Contact wells on a line

(a) A particle on the line has H = −d²/dx² − Σgᵢδ(x − xᵢ) (ħ²/2m = 1), with g = (1, 1/2, 1) at the points 0, 1, 3. Enclose the lowest energy E₀.
(b) As in (a), with g = (3/2, 1/2, 1).
(c) As in (a), with g = (2, 1/2, 1).

Bounds are rounded outwards (lower ones down, upper ones up). Gaps and percentages come from the rounded numbers as printed.

(a) At fixed values v on the wells, the least ∫(ψ′² + κ²ψ²) is κv·Mv. A stretch of length L adds coth κL to M's diagonal at both ends and −1/sinh κL between them, and a half-line adds 1. So E₀ ≥ −κ² exactly when κM − diag g ≥ 0, and as no off-diagonal entry is positive it is enough that κ(Mv)ᵢ ≥ gᵢvᵢ for one positive v. Rational e^κ makes M rational.

κ = ln(5/2) gives (coth, 1/sinh) = (29/21, 20/21) for L = 1 and (641/609, 200/609) for L = 2. With v = (1, 1, 1),
  (10/7) ln(5/2) ≥ 1, as (Mv)₁ = 50/21 − 20/21 = 10/7
  (234/203) ln(5/2) ≥ 1/2, as (Mv)₂ = −20/21 + 494/203 − 200/609 = 234/203
  (50/29) ln(5/2) ≥ 1, as (Mv)₃ = −200/609 + 1250/609 = 50/29
so E₀ ≥ −ln²(5/2) > −0.840.

κ = ln 2 gives (coth, 1/sinh) = (5/3, 4/3) for L = 1 and (17/15, 8/15) for L = 2. With v = (6, 5, 4),
  (28/3) ln 2 ≥ 6, as (Mv)₁ = 16 − 20/3 = 28/3
  (58/15) ln 2 ≥ 5/2, as (Mv)₂ = −8 + 14 − 32/15 = 58/15
  (88/15) ln 2 ≥ 4, as (Mv)₃ = −8/3 + 128/15 = 88/15
so E₀ ≥ −ln²2 > −0.481.

κ = ln(9/5) gives (coth, 1/sinh) = (53/28, 45/28) for L = 1 and (3593/2968, 2025/2968) for L = 2. Then v = (1, 1, 1) has Mv = (9/7, 302/371, 81/53), and κv·Mv = (9/7 + 302/371 + 81/53) ln(9/5) < 1 + 1/2 + 1 = Σgv². So E₀ ≤ −ln²(9/5) < −0.345.

So −0.481 ≤ E₀ ≤ −0.345, a gap of 31% of |E₀|. Numerically (uncertified) E₀ ≈ −0.4408. On the same scale the lower bounds −0.840 and −0.481 miss it by 91% and 9.1%, and the upper by 22%.

(b) κ = ln 3 gives (coth, 1/sinh) = (5/4, 3/4) for L = 1 and (41/40, 9/40) for L = 2. With v = (1, 1, 1),
  (3/2) ln 3 ≥ 3/2, as (Mv)₁ = 9/4 − 3/4 = 3/2
  (13/10) ln 3 ≥ 1/2, as (Mv)₂ = −3/4 + 91/40 − 9/40 = 13/10
  (9/5) ln 3 ≥ 1, as (Mv)₃ = −9/40 + 81/40 = 9/5
so E₀ ≥ −ln²3 > −1.207.

κ = ln(7/3) gives (coth, 1/sinh) = (29/20, 21/20) for L = 1 and (1241/1160, 441/1160) for L = 2. With v = (8, 5, 3),
  (287/20) ln(7/3) ≥ 12, as (Mv)₁ = 98/5 − 21/4 = 287/20
  (887/290) ln(7/3) ≥ 5/2, as (Mv)₂ = −42/5 + 2923/232 − 1323/1160 = 887/290
  (2499/580) ln(7/3) ≥ 3, as (Mv)₃ = −441/232 + 7203/1160 = 2499/580
so E₀ ≥ −ln²(7/3) > −0.718.

κ = ln(9/4) gives (coth, 1/sinh) = (97/65, 72/65) for L = 1 and (6817/6305, 2592/6305) for L = 2. Then v = (3, 2, 1) has Mv = (342/65, 8908/6305, 7938/6305), and κv·Mv = (1026/65 + 17816/6305 + 7938/6305) ln(9/4) < 27/2 + 2 + 1 = Σgv². So E₀ ≤ −ln²(9/4) < −0.657.

So −0.718 ≤ E₀ ≤ −0.657, a gap of 8.9% of |E₀|. Numerically (uncertified) E₀ ≈ −0.6864. On the same scale the lower bounds −1.207 and −0.718 miss it by 76% and 4.6%, and the upper by 4.3%.

(c) κ = ln 4 gives (coth, 1/sinh) = (17/15, 8/15) for L = 1 and (257/255, 32/255) for L = 2. With v = (1, 1, 1),
  (8/5) ln 4 ≥ 2, as (Mv)₁ = 32/15 − 8/15 = 8/5
  (126/85) ln 4 ≥ 1/2, as (Mv)₂ = −8/15 + 182/85 − 32/255 = 126/85
  (32/17) ln 4 ≥ 1, as (Mv)₃ = −32/255 + 512/255 = 32/17
so E₀ ≥ −ln²4 > −1.922.

κ = ln 3 gives (coth, 1/sinh) = (5/4, 3/4) for L = 1 and (41/40, 9/40) for L = 2. With v = (2, 1, 1),
  (15/4) ln 3 ≥ 4, as (Mv)₁ = 9/2 − 3/4 = 15/4
  (11/20) ln 3 ≥ 1/2, as (Mv)₂ = −3/2 + 91/40 − 9/40 = 11/20
  (9/5) ln 3 ≥ 1, as (Mv)₃ = −9/40 + 81/40 = 9/5
so E₀ ≥ −ln²3 > −1.207.

κ = ln(11/4) gives (coth, 1/sinh) = (137/105, 88/105) for L = 1 and (14897/14385, 3872/14385) for L = 2. Then v = (2, 1, 0) has Mv = (132/35, 9554/14385, −3872/14385), and κv·Mv = (264/35 + 9554/14385) ln(11/4) < 8 + 1/2 = Σgv². So E₀ ≤ −ln²(11/4) < −1.023.

So −1.207 ≤ E₀ ≤ −1.023, a gap of 17% of |E₀|. Numerically (uncertified) E₀ ≈ −1.0864. On the same scale the lower bounds −1.922 and −1.207 miss it by 77% and 11%, and the upper by 5.8%.